Certifying the spin gap of sesquifulvalene in the Pariser–Parr–Pople model

The molecule is C₁₂H₁₀, with the SMILES C1=CC=CC(=C2C=CC=C2)C=C1. Its 12 carbons, numbered in that order, have one π orbital each, and the 13 bonds are 1–2–…–10, 11–12, 1–12, 5–11 and 6–10. The Hamiltonian is H = −Σ tᵢⱼhᵢⱼ + U Σ nᵢ↑nᵢ↓ + Σ Vᵢⱼ(nᵢ − 1)(nⱼ − 1), where hᵢⱼ = Σσ (c†ᵢσ cⱼσ + h.c.) hops along a bond. The hopping tᵢⱼ is 2.6 eV on 1–2, 3–4, 5–6, 7–8, 9–10 and 11–12, and 2.2 eV on the other bonds, with U = 11.26 eV. The geometry is idealized as flat, with bonds of 1.4 Å, regular rings and radial bonds from the rings; 4–5–6–7 is trans. The last sum has each pair of atoms once. At r Å apart, Vᵢⱼ is Ohno's form U/√(1 + (Ur/14.4)²) rounded to 0.01 eV, which at the shortest distances gives 7.59 eV at 1.40 Å, 5.54 eV at 2.265 Å and 5.35 eV at 2.37 Å.

For 12 π electrons in this finite lattice model, E(S) is the lowest energy with total spin S. Which spin lies lowest, and by how much?

Bounds are rounded outwards (lower ones down, upper ones up). Gaps and percentages come from the rounded numbers.

The Hückel levels are −5.414, −4.512, −3.211, −3.062, −1.723, −1.252, 1.044, 1.323, 3.438, 3.923, 4.340 and 5.108 eV, so 12 free electrons close a shell below a gap of 2.296 eV. Atom by atom, the frontier orbitals are (0.27, 0.27, −0.17, −0.31, 0.02, 0.53, 0.14, −0.38, −0.38, 0.14, −0.31, −0.17) at −1.252 eV and (0.25, 0.25, −0.42, −0.05, 0.51, −0.13, −0.27, 0.22, 0.22, −0.27, −0.05, −0.42) at 1.044 eV. The odd ring on atoms 6, 7, 8, 9 and 10 puts the graph outside Lieb's theorem. The table has the first four of the seven possible spins.

S | multiplets | free electrons | E(S) ≤ (Lanczos vector)
0 | 226,512 | −38.35 | −27.300
1 | 382,239 | −36.05 | −25.613
2 | 196,625 | −33.01 | −22.616
3 | 44,044 | −26.51 | −18.180

The trial states suggest Δ = E(1) − E(0) ≈ 1.687 eV, but a positive lower bound on Δ needs a lower bound on E(1) above −27.300 eV. We minimize ⟨H⟩ over moments for which ⟨A†B⟩ is a positive semidefinite matrix, and verify the dual solution in interval arithmetic. The sector enters as ⟨A†Z⟩ = 0 for Z = Σnᵢ − 12 and the total Sᶻ − S and S⁺, which annihilate a multiplet's top state. Moments are averaged over the symmetry (1↔2, 3↔12, 4↔11, 7↔10, 8↔9). Rung 0 draws A and B from 1, cᵢσ, nᵢ, nᵢ↑nᵢ↓, cᵢ↑cᵢ↓ and the spins Sᵢ, and each later rung adds a family, all together with adjoints, spin-rotated images and i ↔ j.

rung | added | moments | seconds | E(0) ≥ | E(1) ≥ | Δ ≥ | Δ ≤
0 | – | 261 and 474 | 0.4 | −37.521 | −35.774 | −8.474 | 11.908
1 | nᵢ↓cᵢ↑ on the 12 atoms | 364 and 680 | 0.7 | −32.600 | −31.114 | −3.814 | 6.987
2 | c†ᵢσ cⱼσ′ and cᵢσ cⱼσ′ on the 13 bonds | 857 and 1986 | 8.3 | −29.532 | −27.903 | −0.603 | 3.919
3 | Sᶻᵢcⱼ↑ + S⁻ᵢcⱼ↓ on the 13 bonds | 1246 and 2764 | 15 | −28.961 | −27.476 | −0.176 | 3.348
4 | nᵢcⱼ↑ on the 13 bonds | 1890 and 4068 | 45 | −28.438 | −27.119 | 0.181 | 2.825

Rung 4 is the first to prove Δ > 0, and the last bracket is 157% as wide as the expected gap. For the other spins, rung 2 without the condition on S⁺ gives E(S) ≥ −24.742 eV for all S ≥ 2. So the ground state is a singlet, and these bounds put every other spin at least 0.181 eV higher. The differences of each rung's two lower bounds, 1.486, 1.629, 1.485 and 1.319 eV from rung 1 on, are only estimates. At rung 2, a rotation-invariant mixture with only ⟨S²⟩ ≥ 2 has 857 moments and gives E(1) ≥ −29.281 eV, a loss of 1.378 eV. Keeping Sᶻ = 1 but dropping the condition on S⁺ gives −27.906 eV, a loss of 0.003 eV.

Some uncertified moments at rung 4, beside the symmetry-averaged trial states', are:

moment | S = 0, optimum | S = 0, trial | S = 1, optimum | S = 1, trial
⟨Sᶻ₁⟩ | 0.000 | 0.000 | 0.082 | 0.038
⟨Sᶻ₃⟩ | 0.000 | 0.000 | 0.076 | 0.146
⟨Sᶻ₄⟩ | 0.000 | 0.000 | 0.086 | −0.007
⟨Sᶻ₅⟩ | 0.000 | 0.000 | 0.079 | 0.171
⟨Sᶻ₆⟩ | 0.000 | 0.000 | 0.106 | 0.231
⟨Sᶻ₇⟩ | 0.000 | 0.000 | 0.074 | −0.007
⟨Sᶻ₈⟩ | 0.000 | 0.000 | 0.090 | 0.130
⟨h₁₂⟩ | 1.485 | 1.630 | 1.280 | 1.602
⟨h₁,₁₂⟩ | 0.912 | 0.748 | 1.012 | 0.742
⟨h₃₄⟩ | 1.484 | 1.634 | 1.301 | 1.421
⟨h₄₅⟩ | 0.900 | 0.712 | 0.960 | 1.000
⟨h₅₆⟩ | 1.183 | 1.436 | 0.980 | 0.634
⟨h₆₇⟩ | 0.868 | 0.693 | 0.927 | 0.895
⟨h₇₈⟩ | 1.490 | 1.655 | 1.324 | 1.539
⟨h₈₉⟩ | 0.863 | 0.724 | 0.927 | 0.614
electrons per orbital at −1.723 | 1.811 | 1.939 | 1.628 | 1.939
electrons per orbital at −1.252 | 1.675 | 1.681 | 1.331 | 1.103
electrons per orbital at 1.044 | 0.326 | 0.316 | 0.608 | 0.945
electrons per orbital at 1.323 | 0.208 | 0.088 | 0.486 | 0.096